The Hartree–Fock weight in 1,4-dihydropyrrolo[3,2-b]pyrrole, from energy moments

1,4-Dihydropyrrolo[3,2-b]pyrrole, C₆H₆N₂, has the SMILES c1cc2[nH]ccc2[nH]1, whose order numbers its heavy atoms. It is held planar, with these (y, z) in Å and their images under (y, z) → (−y, −z): C1 (−0.04, −2.13), C2 (1.12, −1.38), C3 (0.70, −0.02), N4 (1.14, 1.29). Hydrogens lie on the outer bisectors, with C–H = 1.09 Å and N–H = 1.01 Å. Ĥ is the Coulomb Hamiltonian of 10 π electrons (46 more are frozen) in 8 orbitals: π₁² π₂² π₃² π₄² π₅² of Hartree–Fock (RHF) in cc-pVDZ, and the 3 virtual π combinations closest to the STO-3G space. Its rounded integrals define a finite-basis problem, not the continuum one. Energies are in mEh, with totals counted from E(RHF) = −339.580 Eh. The Fock levels are π₁ −586 (20% each on N4 and N8), π₂ −509 (34% each on N4 and N8), π₃ −366 (26% each on C2 and C6), π₄ −299 (24% each on N4 and N8), π₅ −250 (25% each on C1 and C5), π₆ 263 (26% each on C1 and C5), π₇ 365 (20% each on C2 and C6) and π₈ 408 (33% each on C3 and C7). Percentages are uncertified weights of orbitals on atoms and, below, of vectors in excitations i → a of the RHF determinant (only the largest are listed).

ψ is the lowest of 600 ¹Ag states (in C₂h), with energy E₀. Bound w = |⟨Φ|ψ⟩|², for the RHF determinant Φ, from its Lanczos coefficients a_k (diagonal) and b_k, which encode its energy moments, and a sharp floor under the second level. Bounds are rounded outwards. Widths are taken from the printed bounds; other table entries, intermediate steps and diagnostics use unrounded values.

As exceptions, (V/D)², the share of the variance and the share of the slack come from the printed numbers.

The second ¹Ag level (34% π₅ → π₇), rounded down, is β = 254. A verified Cholesky factorization of Ĥ − β plus a rank-one term proves that only ψ lies below it (this step needs the whole matrix, and is not timed below). So w is Φ's whole weight below 254. These are the heaviest excitations in ψ, each with the norm V and mean energy D of its part of ĤΦ, and the first-order weight (V/D)² (all uncertified):
excitation | coupling V | energy D | (V/D)² | weight in ψ
π₃ π₅ → π₆ π₇ | 72 | 940 | 0.0059 | 0.012
π₅² → π₆² | 62 | 607 | 0.010 | 0.012
π₄ π₅ → π₆ π₈ | 75 | 836 | 0.0080 | 0.0090
π₃ π₄ → π₇ π₈ | 48 | 1046 | 0.0021 | 0.0037
π₃ π₄ → π₆ π₇ | 55 | 1029 | 0.0029 | 0.0033

Their V² make up 33% of the variance, b₁² = 244.63². With a₁ = 0, Cantelli's inequality gives w ≥ 254²/(254² + 244.63²) ≈ 0.518. Next, a₂ = 918.00, so the Ritz values are 459 ∓ √(459² + 244.63²) = −61.12 and 979.12. As E₀ is below the first, averaging (Ĥ − 979.12)² in Φ gives w ≤ (244.63² + 979.12²)/1040.24² ≈ 0.942 (Gauss). For the other side, the pivots of the Lanczos matrix minus β start from d₁ = −254, with d₂ = 918.00 − 254 + 244.63²/254 = 899.6. Closing the chain with a* = β + b₂²/d₂ = 254 + 398.65²/899.6 = 430.7 makes β an eigenvalue, with the levels −85.9, 254 and 1180.6 (Gauss–Radau) and the lowest eigenvector (1, −0.3513, 0.2711). No spectrum with these moments has less weight below β (Chebyshev–Markov–Stieltjes), so w ≥ 1/(1 + 0.3513² + 0.2711²) ≈ 0.835.

Repeating this for 8 steps (1 ms to find a_k and b_k), the lowest levels also enclose E₀ (Lehmann, Ritz). The last column uses the uncertified w = 0.91838:
k | a_k | b_k | d_k | a* | E₀ ≥ | E₀ ≤ | w ≥ | w ≤ | width/(1 − w)
1 | 0 | 245 | −254 | 18 | −235.7 | 0 | 0.518 | 1 | 5.9
2 | 918 | 399 | 900 | 431 | −86.0 | −61.1 | 0.835 | 0.942 | 1.3
3 | 1545 | 654 | 1115 | 638 | −71.9 | −67.4 | 0.900 | 0.926 | 0.32
4 | 1773 | 820 | 1136 | 846 | −69.8 | −68.6 | 0.9131 | 0.9207 | 0.093
5 | 2148 | 906 | 1301 | 884 | −69.21 | −68.94 | 0.9169 | 0.9192 | 0.028
6 | 2118 | 855 | 1233 | 847 | −69.085 | −69.018 | 0.91800 | 0.91866 | 0.0081
7 | 1946 | 1008 | 1099 | 1178 | −69.061 | −69.038 | 0.91824 | 0.91849 | 0.0031
8 | 2366 | 970 | 1188 | 1045 | −69.0526 | −69.0461 | 0.918336 | 0.918418 | 0.0010

At k = 3, 71% of the slack is in the lower bound, whose spectrum puts 0.043 at 254. The true second level has 0.00018, and the heaviest excited levels have 0.0069 at 519 (19% π₂ → π₈), 0.0058 at 556 (19% π₂ → π₈) and 0.0063 at 689 (13% π₄ π₅ → π₆ π₈), uncertified. Lowering β to 92 or −4 would leave w ≥ 0.849 or 0.625. Knowing E₀ = −69.05 would give Eckart's w ≥ 254/323.05 ≈ 0.786, and Gordon's w ≤ 1/(1 + (69.05/244.63)²) ≈ 0.927, and then [0.904, 0.921] at k = 2, [0.9159, 0.9188] at k = 3 and [0.91779, 0.91850] at k = 4.